Rotational levels of ²⁸Si³¹P⁻ up to J = 80

For the ¹Σ⁺ state of ²⁸Si³¹P⁻, let ρ = r/(2.024 Å) > 0 be the scaled bond length and z = 1 − 1/ρ. At rotational quantum number J, in cm⁻¹,

H_J = 0.2799(−d²/dρ² + J(J + 1)/ρ²) + V, V = 403900z² − 402000z³ − 660000z⁴ + 226000z⁵ + 20000000z⁶.

The constant B = 0.2799 belongs to the reduced mass 14.7 u. V was fitted to CCSD(T)/def2-TZVPPD energies from 1.80 to 2.31 Å (rms error 2 cm⁻¹ about its unrounded minimum) and made to keep a single well outside that range; the rounded numbers define H_J.

Bound the lowest eigenvalue E(J) for J ≤ 80, and the rotational constant B₀ = 0.2799⟨1/ρ²⟩ of the J = 0 state. All claims are about this model, not about experiment.

Bounds, including the coefficients of linear ones, the range of B₀'s percentage change and any figure marked "at least", are rounded outwards (lower ones down, upper ones up). Gaps and percentages come from the printed numbers.

By Sturm's theorem V ≥ 331700(z − 0.00024)² − 0.11 for all z < 1. The right side is Kratzer's potential, 331700/ρ² − 663240.8/ρ + 331540.7. Its 1/ρ² term joins the centrifugal one, leaving a Coulomb problem at any J. With g = 331700/0.2799 = 1185066.10 and n = ½ + √(g + (J + ½)²),

E(J) ≥ 331700·0.99976²·(1 − g/n²) − 0.11.

At J = 0, n = 1089.107526 and E ≥ 304.3; at J = 80, n = 1092.079747 and E ≥ 2104.8. The curve 332000(z − 0.0004)² − 1, also under V and with its own g = 1186137.91, gives a lower bound β on the next level when n is raised by 1.

Trial functions ρ^p exp(−bρ) have rational moments. For J = 0 take p = 1198.75 and b = 1197, so that (2397.5 − k)⟨zᵏ⁺¹⟩ = (3.5 − 2k)⟨zᵏ⟩ + k⟨zᵏ⁻¹⟩ and ⟨z⟩ = 0.00146, ⟨z²⟩ = 0.000418189, ⟨z³⟩ = 1.13×10⁻⁶, ⟨z⁴⟩ = 5.23×10⁻⁷, ⟨z⁵⟩ = 9.08×10⁻¹⁰ and ⟨z⁶⟩ = 1.09×10⁻⁹. The kinetic energy is 0.2799·1197²/2396.5 = 167.345 and ⟨V⟩ = 168.907 − 0.455 − 0.345 + 0.0002 + 0.022. The sum ε, rounded up below, is an upper bound, and with the variance σ² Temple's lower bound is ε − σ²/(β − ε).

J | Kratzer's bound | p | b | ε | σ² | β | Temple's bound
0 | 304.3 | 1198.75 | 1197 | 335.48 | 69.9 | 910.9 | 335.35
20 | 421.6 | 1198.1 | 1196 | 452.71 | 70.2 | 1027.9 | 452.58
40 | 761.8 | 1197.1 | 1194 | 792.85 | 70.7 | 1367.1 | 792.71
60 | 1323.6 | 1194.8 | 1190 | 1354.75 | 71.8 | 1927.2 | 1354.62
80 | 2104.8 | 1193.1 | 1186 | 2136.54 | 72.5 | 2706 | 2136.40

At J = 80 the gap between the bounds, relative to the rotational energy 1801, is 1.8% with Kratzer's curve (100 ms) and 0.0078% with Temple's (60 ms, given β). Mixing in the powers ρ^(p−2) to ρ^(p+2) gives [2136.494642, 2136.494671], or 1.6×10⁻⁶% (3 ms, given β, p and b), and with ρ^(p−4) to ρ^(p+4) the gap is 5.6×10⁻⁸% (6 ms). Those nine functions give 335.439168 ≤ E(0) ≤ 335.439169, 452.669483 ≤ E(20) ≤ 452.669484, 792.806344 ≤ E(40) ≤ 792.806345, 1354.710326 ≤ E(60) ≤ 1354.710327 and 2136.494666 ≤ E(80) ≤ 2136.494667.

H_J is linear in λ = J(J + 1), so E is a minimum of linear functions and concave in λ. It lies above the chord from λ = 0 to 6480, and below the line given by the J = 0 trial function, whose ⟨1/ρ²⟩ is 2394²/(2397.5·2396.5). For all 81 values of J at once,

335.439 + 0.27794λ ≤ E(J) ≤ 335.48 + 0.2792λ.

At J = 40 (λ = 1640) this reads 791.2606 ≤ E ≤ 793.368. The chord loses 1.5 there, against 31 for Kratzer's curve.

B₀ is the slope at λ = 0, so it lies between the slopes of the chords on either side. The operator is just as well defined for the unphysical λ = ±¼. Thirteen functions give E ≥ 335.369367725 at λ = −¼, E ≤ 335.439168117 at 0 and E ≥ 335.508968483 at ¼, so 0.27920146 ≤ B₀ ≤ 0.27920157. Zero-point motion thus changes the rotational constant of ²⁸Si³¹P⁻ by −0.2496% to −0.2495%. Dunham's first-order estimate, with ω = 2√(0.2799·403900) and a₁ = −402000/403900 − 2, is B + 3B²(1 + a₁)/ω = 0.27920263, too high by at least 1.0×10⁻⁶.

Concavity also makes the rigid rotor E(0) + B₀λ an upper bound. Its certified excess, beside the usual centrifugal estimate (0.2799²/403900)λ², is:

J | excess | estimate
20 | [0.034297, 0.034346] | 0.0342161
40 | [0.52321, 0.52340] | 0.52170
60 | [2.60618, 2.60659] | 2.59833
80 | [8.16996, 8.17068] | 8.1448

At J = 80 the estimate is too low by at least 0.025.

Gaps and ratios use the printed bounds unless stated. Intermediate decimals and uncertified values are each rounded from full precision.